Ground-state bootstrap of an anharmonic well in a magnetic field

A spinless particle of unit mass and charge moves in ℝ³, with ħ = 1, in a uniform field B = 4 along z. H = ½(p − A)² + V, with A = ½B(−y, x, 0) and
  V = 0.5(x² + y² + z²) + (x² + y² + z²)² − 0.5(x²y² + x²z² + y²z²).
Bound the ground energy E₀ on both sides.

Bounds, including those on V and trial energies, are rounded outwards (lower ones down, upper ones up). Widths, growth factors and percentages come from the printed numbers, and keep two significant digits.

Expanded,
  H = 0.5p_x² + 0.5p_y² + 0.5p_z² − 2xp_y + 2yp_x + x⁴ + 1.5x²y² + 1.5x²z² + y⁴ + 1.5y²z² + z⁴ + 2.5x² + 2.5y² + 0.5z².
Means are averaged over the symmetries z → −z; (x, y) → (−x, −y); y → −y with complex conjugation; (x, y) → (y, −x). The equations of motion are
  i[H, x] = p_x + 2y
  i[H, y] = p_y − 2x
  i[H, z] = p_z
  i[H, p_x] = 2p_y − 4x³ − 3xy² − 3xz² − 5x
  i[H, p_y] = −2p_x − 3x²y − 4y³ − 3yz² − 5y
  i[H, p_z] = −3x²z − 3y²z − 4z³ − z
and stationarity gives
  O = xp_x: ⟨p_x²⟩ + 2⟨xp_y⟩ + 2⟨yp_x⟩ − 4⟨x⁴⟩ − 3⟨x²y²⟩ − 3⟨x²z²⟩ − 5⟨x²⟩ = 0
  O = yp_y: ⟨p_y²⟩ − 2⟨xp_y⟩ − 2⟨yp_x⟩ − 3⟨x²y²⟩ − 4⟨y⁴⟩ − 3⟨y²z²⟩ − 5⟨y²⟩ = 0
  O = zp_z: ⟨p_z²⟩ − 3⟨x²z²⟩ − 3⟨y²z²⟩ − 4⟨z⁴⟩ − ⟨z²⟩ = 0
No operator lowers the ground energy, so ⟨O†[H, O]⟩ ≥ 0:
  O = x − iy: −⟨xp_y⟩ + ⟨yp_x⟩ + 2⟨x²⟩ + 2⟨y²⟩ + 1 ≥ 0
  O = p_x + ip_y: −2⟨p_x²⟩ − 2⟨p_y²⟩ + 4⟨x³p_y⟩ − 3⟨x²yp_x⟩ + 3⟨xy²p_y⟩ + 3⟨xz²p_y⟩ − 4⟨y³p_x⟩ − 3⟨yz²p_x⟩ + 5⟨xp_y⟩ − 5⟨yp_x⟩ + 7.5⟨x²⟩ + 7.5⟨y²⟩ + 3⟨z²⟩ + 5 ≥ 0
  O = p_x − ip_y: 2⟨p_x²⟩ + 2⟨p_y²⟩ − 4⟨x³p_y⟩ + 3⟨x²yp_x⟩ − 3⟨xy²p_y⟩ − 3⟨xz²p_y⟩ + 4⟨y³p_x⟩ + 3⟨yz²p_x⟩ − 5⟨xp_y⟩ + 5⟨yp_x⟩ + 7.5⟨x²⟩ + 7.5⟨y²⟩ + 3⟨z²⟩ + 5 ≥ 0
  O = p_x − ix: −⟨p_x²⟩ + 2⟨xp_y⟩ − 2⟨yp_x⟩ − 4⟨x⁴⟩ − 3⟨x²y²⟩ − 3⟨x²z²⟩ + ⟨x²⟩ + 1.5⟨y²⟩ + 1.5⟨z²⟩ + 3 ≥ 0
  O = p_z − iz: −⟨p_z²⟩ − 3⟨x²z²⟩ − 3⟨y²z²⟩ − 4⟨z⁴⟩ + 1.5⟨x²⟩ + 1.5⟨y²⟩ + 5⟨z²⟩ + 1 ≥ 0
Products of x and p are Weyl-ordered.

The lowest Landau level and V ≥ −0.001, which a sum of squares proves, give E₀ ≥ 1.999. With mixed moments, H equals 3.2 + Σ v†Gv, where the positive pivots of G's Gaussian elimination show that it is a sum of squares:
  v = (z², y², x², 1), G = [1, 0.75, 0.75, −0.5595; 0.75, 1, 0.75, −0.5365; 0.75, 0.75, 1, −0.5365; −0.5595, −0.5365, −0.5365, 0.3684], pivots ≈ 1.0, 0.44, 0.36, 0.012
    v†Gv = x⁴ + 1.5x²y² + 1.5x²z² + y⁴ + 1.5y²z² + z⁴ − 1.073x² − 1.073y² − 1.119z² + 0.3684
  v = (p_y, ip_x, iy, x), G = [0.5, −0.3741, −1.335, −1; −0.3741, 0.5, 1, 1.335; −1.335, 1, 3.573, 2.673; −1, 1.335, 2.673, 3.573], pivots ≈ 0.50, 0.22, 0.0085, 0.0085
    v†Gv = 0.5p_x² + 0.5p_y² − 2xp_y + 2yp_x + 3.573x² + 3.573y² − 2.67
  v = (ip_z, z), G = [0.5, 0.8984; 0.8984, 1.619], pivots ≈ 0.50, 0.0048
    v†Gv = 0.5p_z² + 1.619z² − 0.8984
So E₀ ≥ 3.2.

By themselves, squares O†O with O above weight 2 add nothing, since their leading terms can't cancel. They count in the rows that impose both ⟨O†O⟩ ≥ 0 and ⟨O†[H, O]⟩ ≥ 0. The weights are 1 for x, y and z and 2 for each momentum. The table has the least and greatest ⟨H⟩ that the constraints allow, for all O up to a weight, from exactly checked semidefinite duals. The width between them is relative to E₀ − min V ≈ 3.46.

constraints | free moments | lower | upper | width | seconds
squares only | 9 | 3.21 | none | — | 0.03
both, weight 2 | 9 | 3.21 | 3.82 | 0.18 | 0.06
both, weight 3 | 22 | 3.4581 | 3.478 | 0.0058 | 0.1
both, weight 4 | 44 | 3.4591279 | 3.459226 | 2.8×10⁻⁵ | 0.8
both, weight 5 | 83 | 3.45913139 | 3.45913146 | 2.0×10⁻⁸ | 6

A trial state with 24 oscillator states a mode gives E₀ ≤ 3.45913140. With constraints left out at weight 3, each bound's distance from the opposite end of the best interval, [3.45913139, 3.45913140], grows by the factor in brackets:

restriction | lower | upper
momenta appear in no product | 3.445 (×14) | 3.82 (×19)
no O above weight 2 mixes variables | 3.445 (×14) | 3.498 (×2.1)
⟨O†[H, O]⟩ ≥ 0 only to weight 2, stationarity kept | 3.21 (×240) | 3.82 (×19)
⟨O†O⟩ only to weight 2 | 3.21 (×240) | 3.82 (×19)

With ⟨H⟩ at most the trial state's energy, the constraints bound other means, beside uncertified values.

mean of | certified at weight 3 | an optimum with squares only
L = xp_y − yp_x | [−0.0002, 0.0016] | 0 within 10⁻⁴
x² + y² | [0.3486, 0.3501] | 0.37
(x² + y²)² | [0.2359, 0.2389] | 0.14

The trial states (x + iy)ᵐ exp(−(x² + y²)/4v − z²/0.88) have energies
  m = 0: 0.25/v + 22643/27500 + 5.66v + 7.5v² ≤ 3.473 at v = 0.17
  m = 1: 0.5/v − 32357/27500 + 11.32v + 22.5v² ≤ 4.336 at v = 0.16
At B = 0, weight 3 and a trial state put the ground energy in [2.6644, 2.6663], so the diamagnetic shift is in [0.79283, 0.79474]. Keeping the zero-field state adds B²⟨x² + y²⟩/8 ≈ 0.911, which is 15% above the shift's upper bound. In other fields, at weight 3:

B | E₀ | ⟨xp_y − yp_x⟩
2 | [2.883, 2.913] | [−0.003, 0.008]
6 | [4.236, 4.252] | [−0.0003, 0.0047]
8 | [5.115, 5.129] | [−0.0001, 0.0033]